A lower bound worked in full for chlorobenzene (C₆H₅Cl), (4e, 4o)

The model geometry is planar C2v, with these bond lengths in Å: C1–Cl 1.73; C1–C2, C1–C6 1.39; C2–C3, C5–C6 1.38; C3–C4, C4–C5 1.38; C2–H1, C6–H5 1.08; C3–H2, C5–H4 1.08; C4–H3 1.08. Angles: C6–C1–C2 121°, C3–C2–C1 119°, H1–C2–C1 120°, H2–C3–C2 119°. H is the Coulomb Hamiltonian of 4 electrons in the 4 natural orbitals of a ¹A₁ CASSCF/6-31G solution, with 27 inner orbitals (15 a₁, 3 b₁, 9 b₂) kept full.

Orbitals (C2v labels; main atomic weights):
1 (a₂): π(C2–C3, C5–C6); C2/C6 2p 51%, C3/C5 2p 49%
2 (b₁): π(C1–C2, C1–C6); C1 2p 48%, C2/C6 2p 38%
3 (b₁): π*(C1–C2, C1–C6); C1 2p 45%, C2/C6 2p 38%
4 (a₂): π*(C2–C3, C5–C6); C3/C5 2p 50%, C2/C6 2p 49%

With E_pq = Σ_σ a†_pσ a_qσ, and leaving out the constant energy of the nuclei and inner orbitals, H = Σ h_pq E_pq + ½ Σ (pq|rs)(E_pq E_rs − δ_qr E_ps). The integrals below, rounded to whole millihartrees (mEh), define this finite model, whose lower bounds say nothing about the continuum. Those not related to them by permutation symmetry are zero.
h₁₁ = −1206, h₂₂ = −1294, h₃₃ = −980, h₄₄ = −930, h₁₄ = −69, h₂₃ = −54
(11|11) = 323, (22|22) = 375, (33|33) = 390, (44|44) = 332, (11|22) = 283, (11|33) = 288, (11|44) = 323, (22|33) = 376, (22|44) = 288, (33|44) = 293
(12|12) = 37, (13|13) = 50, (14|14) = 79, (23|23) = 94, (24|24) = 49, (34|34) = 38
(11|14) = 4, (11|23) = −24, (12|13) = −38, (12|24) = 39, (12|34) = −34, (13|24) = −46, (13|34) = 39, (14|22) = 52, (14|23) = 3, (14|33) = 53, (14|44) = 6, (22|23) = 65, (23|33) = 67, (23|44) = −24, (24|34) = −39

Enclose its lowest singlet energy E by a trial state and a certificate short enough to check.

Energy bounds are rounded outwards (lower ones down, upper ones up), and floors on eigenvalues and the certificate's constant are rounded down. Gaps come from the printed energies.

The determinant Φ with occupations |2200⟩ has E₀ = 2h₁₁ + 2h₂₂ + (11|11) + (22|22) + 4(11|22) − 2(12|12) = −3244. These orthogonal functions have its spin:
E₃₂²Φ/2, with coupling to Φ (23|23) = 94, lies −2h₂₂ + 2h₃₃ − (22|22) + (33|33) − 4(11|22) + 4(11|33) + 2(12|12) − 2(13|13) = 637 above it
E₃₁E₄₂Φ, with squared norm 4 and coupling to Φ 4(13|24) − 2(14|23) = −190
E₄₁²Φ/2, with coupling to Φ (14|14) = 79
E₃₁²E₄₂²Φ/4, with coupling to Φ 0
E₃₁²Φ/2, with coupling to Φ (13|13) = 50
On Φ and these, H − E₀ has the lower triangle [0; 94, 637; −190, 62, 2640; 79, 0, 62, 557; 0, 79, −190, 94, 1242; 50, 37, −116, 38, 49, 777]. The coefficients 1, −0.15, 0.07, −0.14, 0.03, −0.04 give E ≤ −3244 − 43.7875/1.0642 ≤ −3285.14. Full CI, which is numerically exact, gives E ≤ −3287.514, so the correlation energy E₀ − E is 43.514 mEh.

On 4 electrons, H is a sum over pairs of K = (h + h′)/3 + v, where h and h′ act on the pair's two electrons and v is their repulsion. A singlet has on average 3 singlet and 3 triplet pairs. Each costs at least K's lowest eigenvalue for its spin (the D condition). The normalized pair 11 has 2×(−1206)/3 + 323 = −481.0, and 12 has (−1206 − 1294)/3 + 283 ± 37. Here are K's blocks, as rounded lower triangles, each with a floor on its eigenvalues that was proved by exact elimination.
Singlet 11, 14, 22, 23, 33, 44: [−481.0; −26.9, −310.0; 37.0, 55.2, −487.7; −53.7, −80.0, 66.5, −288.0; 50.0, 55.2, 94.0, 69.3, −263.3; 79.0, −24.0, 49.0, −55.2, 38.0, −288.0] ≥ −576.8
Singlet 12, 13, 24, 34: [−513.3; −80.0, −390.7; 68.0, −31.0, −404.3; −43.0, 69.0, −81.0, −305.7] ≥ −568.5
Triplet 12, 13, 24, 34: [−587.3; −4.0, −490.7; 10.0, −37.0, −502.3; −49.0, 9.0, −3.0, −381.7] ≥ −599.3
Triplet 14, 23: [−468.0; 12.0, −476.0] ≥ −484.7
So E ≥ −3×576.8 − 3×599.3 = −3528.3, a gap of 553% of the correlation energy.

Holes give the Q condition. The full shell has the Fock elements F₁₁ = −1206 + 323 + 2×283 − 37 + 2×288 − 50 + 2×323 − 79 = 739, F₂₂ = −1294 + 375 + 2×283 − 37 + 2×376 − 94 + 2×288 − 49 = 795, F₃₃ = −980 + 390 + 2×288 − 50 + 2×376 − 94 + 2×293 − 38 = 1142, F₄₄ = −930 + 332 + 2×323 − 79 + 2×288 − 49 + 2×293 − 38 = 1044, F₁₄ = 73 and F₂₃ = 59, and the energy tr(h + F) = −690. Its 4 holes have −F for h and the same repulsion, and form 3 singlet and 3 triplet pairs.
Singlet 11, 14, 22, 23, 33, 44: [−169.7; −28.8, −192.3; 37.0, 55.2, −155.0; −53.7, −80.0, 64.1, −175.7; 50.0, 55.2, 94.0, 66.9, −371.3; 79.0, −25.9, 49.0, −55.2, 38.0, −364.0] ≥ −462.1
Singlet 12, 13, 24, 34: [−191.3; −81.7, −289.0; 66.7, −31.0, −276.0; −43.0, 67.7, −82.7, −397.7] ≥ −454.5
Triplet 12, 13, 24, 34: [−265.3; −5.7, −389.0; 11.3, −37.0, −374.0; −49.0, 10.3, −4.7, −473.7] ≥ −485.5
Triplet 14, 23: [−350.3; 12.0, −363.7] ≥ −370.8
So E ≥ −690 − 3×462.1 − 3×485.5 = −3532.8, a gap of 564%.

Subtracting squares first does better. Let γ_pq = ⟨E_pq⟩ and Γ_pq,rs = Σ_στ ⟨a†_pσ a†_qτ a_sτ a_rσ⟩ = Γ_qp,sr = Γ_rs,pq in a real state, so that ⟨H⟩ = Σ h_pq γ_pq + ½ Σ (pr|qs) Γ_pq,rs. ‖B‖² is ⟨B†B⟩ summed over any spin components, P†_pq = a†_p↑a†_q↓ + a†_q↑a†_p↓ (one term if p = q), and σ_pq = a†_p σ a_q with Pauli's matrices.
s₁ = ‖P†₁₂ + 0.69P†₂₄ − 0.63P†₁₃ − 0.07P†₃₄‖² = 3.7558 − 1.3969γ₁₁ − 1.4761γ₂₂ − 0.4018γ₃₃ − 0.481γ₄₄ − 1.4682γ₁₄ + 1.3566γ₂₃ + Γ₁₂,₁₂ + Γ₁₂,₂₁ + 0.3969Γ₁₃,₁₃ + 0.3969Γ₁₃,₃₁ + 0.4761Γ₂₄,₂₄ + 0.4761Γ₂₄,₄₂ + 0.0049Γ₃₄,₃₄ + 0.0049Γ₃₄,₄₃ − 1.26Γ₁₂,₁₃ + 1.38Γ₁₂,₂₄ − 1.26Γ₁₂,₃₁ − 0.14Γ₁₂,₃₄ + 1.38Γ₁₂,₄₂ − 0.14Γ₁₂,₄₃ − 0.8694Γ₁₃,₂₄ + 0.0882Γ₁₃,₃₄ − 0.8694Γ₁₃,₄₂ + 0.0882Γ₁₃,₄₃ − 0.0966Γ₂₄,₃₄ − 0.0966Γ₂₄,₄₃
s₂ = ‖P†₂₂ + 0.51P†₂₃ + 0.14P†₃₃‖² = 1.5398 − 1.2601γ₂₂ − 0.2797γ₃₃ − 1.1628γ₂₃ + 0.5Γ₂₂,₂₂ + 0.2601Γ₂₃,₂₃ + 0.2601Γ₂₃,₃₂ + 0.0098Γ₃₃,₃₃ + 1.02Γ₂₂,₂₃ + 0.14Γ₂₂,₃₃ + 0.1428Γ₂₃,₃₃
s₃ = ‖E₂₄ − 0.96E₁₃ − 0.26E₃₁ + 0.25E₄₂‖² = 0.0676γ₁₁ + 0.0625γ₂₂ + 0.9216γ₃₃ + γ₄₄ + 0.9892Γ₁₃,₃₁ + 1.0625Γ₂₄,₄₂ + 0.4992Γ₁₁,₃₃ − Γ₁₂,₃₄ − 2.05Γ₁₄,₃₂ + 0.5Γ₂₂,₄₄
s₄ = ‖P†₁₁ − 0.28P†₂₃ + 0.15P†₄₄‖² = 1.1793 − γ₁₁ − 0.0784γ₂₂ − 0.0784γ₃₃ − 0.0225γ₄₄ + 0.5Γ₁₁,₁₁ + 0.0784Γ₂₃,₂₃ + 0.0784Γ₂₃,₃₂ + 0.01125Γ₄₄,₄₄ − 0.56Γ₁₁,₂₃ + 0.15Γ₁₁,₄₄ − 0.084Γ₂₃,₄₄
s₅ = ‖E₃₄ − 0.98E₁₂ − 0.69E₄₃ − 0.66E₂₁‖² = 0.4356γ₁₁ + 0.9604γ₂₂ + 0.4761γ₃₃ + γ₄₄ + 1.396Γ₁₂,₂₁ + 1.4761Γ₃₄,₄₃ + 1.2936Γ₁₁,₂₂ + 0.0324Γ₁₃,₂₄ − 1.0492Γ₁₄,₂₃ − 1.38Γ₃₃,₄₄
s₆ = ‖E₂₃ + 0.96E₁₄ + 0.25E₃₂ + 0.23E₄₁‖² = 0.0529γ₁₁ + 0.0625γ₂₂ + γ₃₃ + 0.9216γ₄₄ + 0.9745Γ₁₄,₄₁ + 1.0625Γ₂₃,₃₂ + 0.4416Γ₁₁,₄₄ + 0.94Γ₁₂,₄₃ + 2.035Γ₁₃,₄₂ + 0.5Γ₂₂,₃₃
s₇ = ‖P†₂₂ + 0.4P†₁₄ + 0.16P†₃₃‖² = 1.3456 − 0.16γ₁₁ − γ₂₂ − 0.0256γ₃₃ − 0.16γ₄₄ + 0.16Γ₁₄,₁₄ + 0.16Γ₁₄,₄₁ + 0.5Γ₂₂,₂₂ + 0.0128Γ₃₃,₃₃ + 0.8Γ₁₄,₂₂ + 0.128Γ₁₄,₃₃ + 0.16Γ₂₂,₃₃
s₈ = ‖σ₂₃ − 0.97σ₁₄ − 0.24σ₃₂ + 0.23σ₄₁‖² = 0.1587γ₁₁ + 0.1728γ₂₂ + 3γ₃₃ + 2.8227γ₄₄ − 1.9876Γ₁₄,₁₄ − 0.9938Γ₁₄,₄₁ − 2.1152Γ₂₃,₂₃ − 1.0576Γ₂₃,₃₂ + 1.3386Γ₁₁,₄₄ − 1.8512Γ₁₂,₃₄ − 0.9256Γ₁₂,₄₃ + 4.1008Γ₁₃,₂₄ + 2.0504Γ₁₃,₄₂ + 1.44Γ₂₂,₃₃
s₉ = ‖E₄₃ − 0.95E₂₁ − 0.71E₁₂ − 0.64E₃₄‖² = 0.9025γ₁₁ + 0.5041γ₂₂ + γ₃₃ + 0.4096γ₄₄ + 1.4066Γ₁₂,₂₁ + 1.4096Γ₃₄,₄₃ + 1.349Γ₁₁,₂₂ − 0.204Γ₁₃,₂₄ − 0.9912Γ₁₄,₂₃ − 1.28Γ₃₃,₄₄

In ⟨H⟩ − 49s₁ − 83.5s₂ − 51.6s₃ − 137.6s₄ − 4s₅ − 40s₆ − 86.8s₇ − 8s₈ − 19s₉, these coefficients change:
constant: −3.7558×49 − 1.5398×83.5 − 1.1793×137.6 − 1.3456×86.8 ≥ −591.68
γ₁₁: −1206 + 1.3969×49 − 0.0676×51.6 + 137.6 − 0.4356×4 − 0.0529×40 + 0.16×86.8 − 0.1587×8 − 0.9025×19 ≈ −1011.83
γ₂₂: −1294 + 1.4761×49 + 1.2601×83.5 − 0.0625×51.6 + 0.0784×137.6 − 0.9604×4 − 0.0625×40 + 86.8 − 0.1728×8 − 0.5041×19 ≈ −1039.39
γ₃₃: −980 + 0.4018×49 + 0.2797×83.5 − 0.9216×51.6 + 0.0784×137.6 − 0.4761×4 − 40 + 0.0256×86.8 − 3×8 − 19 ≈ −1056.41
γ₄₄: −930 + 0.481×49 − 51.6 + 0.0225×137.6 − 4 − 0.9216×40 + 0.16×86.8 − 2.8227×8 − 0.4096×19 ≈ −1012.28
γ₁₄: −138 + 1.4682×49 ≈ −66.06
γ₂₃: −108 − 1.3566×49 + 1.1628×83.5 ≈ −77.38
Γ₁₁,₁₁: 161.5 − 0.5×137.6 = 92.7
Γ₁₂,₁₂: 283 − 49 = 234
Γ₁₂,₂₁: 37 − 49 − 1.396×4 − 1.4066×19 ≈ −44.31
Γ₁₃,₁₃: 288 − 0.3969×49 ≈ 268.55
Γ₁₃,₃₁: 50 − 0.3969×49 − 0.9892×51.6 ≈ −20.49
Γ₁₄,₁₄: 323 − 0.16×86.8 + 1.9876×8 ≈ 325.01
Γ₁₄,₄₁: 79 − 0.9745×40 − 0.16×86.8 + 0.9938×8 ≈ 34.08
Γ₂₂,₂₂: 187.5 − 0.5×83.5 − 0.5×86.8 = 102.35
Γ₂₃,₂₃: 376 − 0.2601×83.5 − 0.0784×137.6 + 2.1152×8 ≈ 360.42
Γ₂₃,₃₂: 94 − 0.2601×83.5 − 0.0784×137.6 − 1.0625×40 + 1.0576×8 ≈ 27.45
Γ₂₄,₂₄: 288 − 0.4761×49 ≈ 264.67
Γ₂₄,₄₂: 49 − 0.4761×49 − 1.0625×51.6 ≈ −29.15
Γ₃₃,₃₃: 195 − 0.0098×83.5 − 0.0128×86.8 ≈ 193.07
Γ₃₄,₃₄: 293 − 0.0049×49 ≈ 292.76
Γ₃₄,₄₃: 38 − 0.0049×49 − 1.4761×4 − 1.4096×19 ≈ 5.07
Γ₄₄,₄₄: 166 − 0.01125×137.6 ≈ 164.45
Γ₁₁,₂₂: 37 − 1.2936×4 − 1.349×19 ≈ 6.19
Γ₁₁,₂₃: −76 + 0.56×137.6 ≈ 1.06
Γ₁₁,₃₃: 50 − 0.4992×51.6 ≈ 24.24
Γ₁₁,₄₄: 79 − 0.15×137.6 − 0.4416×40 − 1.3386×8 ≈ 29.99
Γ₁₂,₁₃: −48 + 1.26×49 = 13.74
Γ₁₂,₂₄: 78 − 1.38×49 = 10.38
Γ₁₂,₃₁: −76 + 1.26×49 = −14.26
Γ₁₂,₃₄: −92 + 0.14×49 + 51.6 + 1.8512×8 ≈ −18.73
Γ₁₂,₄₂: 104 − 1.38×49 = 36.38
Γ₁₂,₄₃: 6 + 0.14×49 − 0.94×40 + 0.9256×8 ≈ −17.34
Γ₁₃,₂₄: −68 + 0.8694×49 − 0.0324×4 − 4.1008×8 + 0.204×19 ≈ −54.46
Γ₁₃,₃₄: 78 − 0.0882×49 ≈ 73.68
Γ₁₃,₄₂: 6 + 0.8694×49 − 2.035×40 − 2.0504×8 ≈ −49.2
Γ₁₃,₄₃: 106 − 0.0882×49 ≈ 101.68
Γ₁₄,₂₂: 78 − 0.8×86.8 = 8.56
Γ₁₄,₂₃: −68 + 1.0492×4 + 0.9912×19 ≈ −44.97
Γ₁₄,₃₂: −92 + 2.05×51.6 = 13.78
Γ₁₄,₃₃: 78 − 0.128×86.8 ≈ 66.89
Γ₂₂,₂₃: 130 − 1.02×83.5 = 44.83
Γ₂₂,₃₃: 94 − 0.14×83.5 − 0.5×40 − 0.16×86.8 − 1.44×8 ≈ 36.9
Γ₂₂,₄₄: 49 − 0.5×51.6 = 23.2
Γ₂₃,₃₃: 134 − 0.1428×83.5 ≈ 122.08
Γ₂₃,₄₄: −78 + 0.084×137.6 ≈ −66.44
Γ₂₄,₃₄: −48 + 0.0966×49 ≈ −43.27
Γ₂₄,₄₃: −78 + 0.0966×49 ≈ −73.27
Γ₃₃,₄₄: 38 + 1.38×4 + 1.28×19 = 67.84
Sharing each, unrounded, among its equal moments gives new integrals, and a new K.
Singlet 11, 14, 22, 23, 33, 44: [−489.15; −9.91, −315.61; 6.19, 6.05, −488.23; 0.75, −15.60, 13.46, −310.73; 24.24, 47.30, 36.90, 68.08, −318.13; 29.99, −7.08, 23.20, −46.98, 67.84, −345.95] ≥ −497.22
Singlet 12, 13, 24, 34: [−494.05; −13.16, −441.35; 12.37, −51.83, −448.37; −18.03, 76.67, −71.16, −391.73] ≥ −497.20
Triplet 12, 13, 24, 34: [−405.43; 1.10, −400.37; −1.99, −2.63, −390.06; −0.70, −2.99, 2.10, −401.87] ≥ −405.81
Triplet 14, 23: [−383.77; −29.38, −365.64] ≥ −405.46
So E ≥ −591.68 − 3×497.22 − 3×405.81 = −3300.77, a gap of 30%, and with the short trial state −3300.77 ≤ E ≤ −3285.14.

What each square buys, with the weights optimized afresh each time:
square | E ≥ with those up to it | E ≥ with all but it
s₁ | −3506 | −3379.6
s₂ | −3429.6 | −3341.5
s₃ | −3405.9 | −3355.2
s₄ | −3391.7 | −3367.5
s₅ | −3361.9 | −3300.3
s₆ | −3337.5 | −3340.7
s₇ | −3308.1 | −3336.7
s₈ | −3303.9 | −3306.5
s₉ | −3299.7 | −3303.9

A semidefinite program over all squares of aa, a†a† and a†a (DQG) certifies −3289.92 (a gap of 5.5%, in 0.04 s). Adding T1 and T2′, the sums of two squares of cubic operators whose three-electron terms cancel, gives −3287.538 (a gap of 0.055%, in 0.1 s).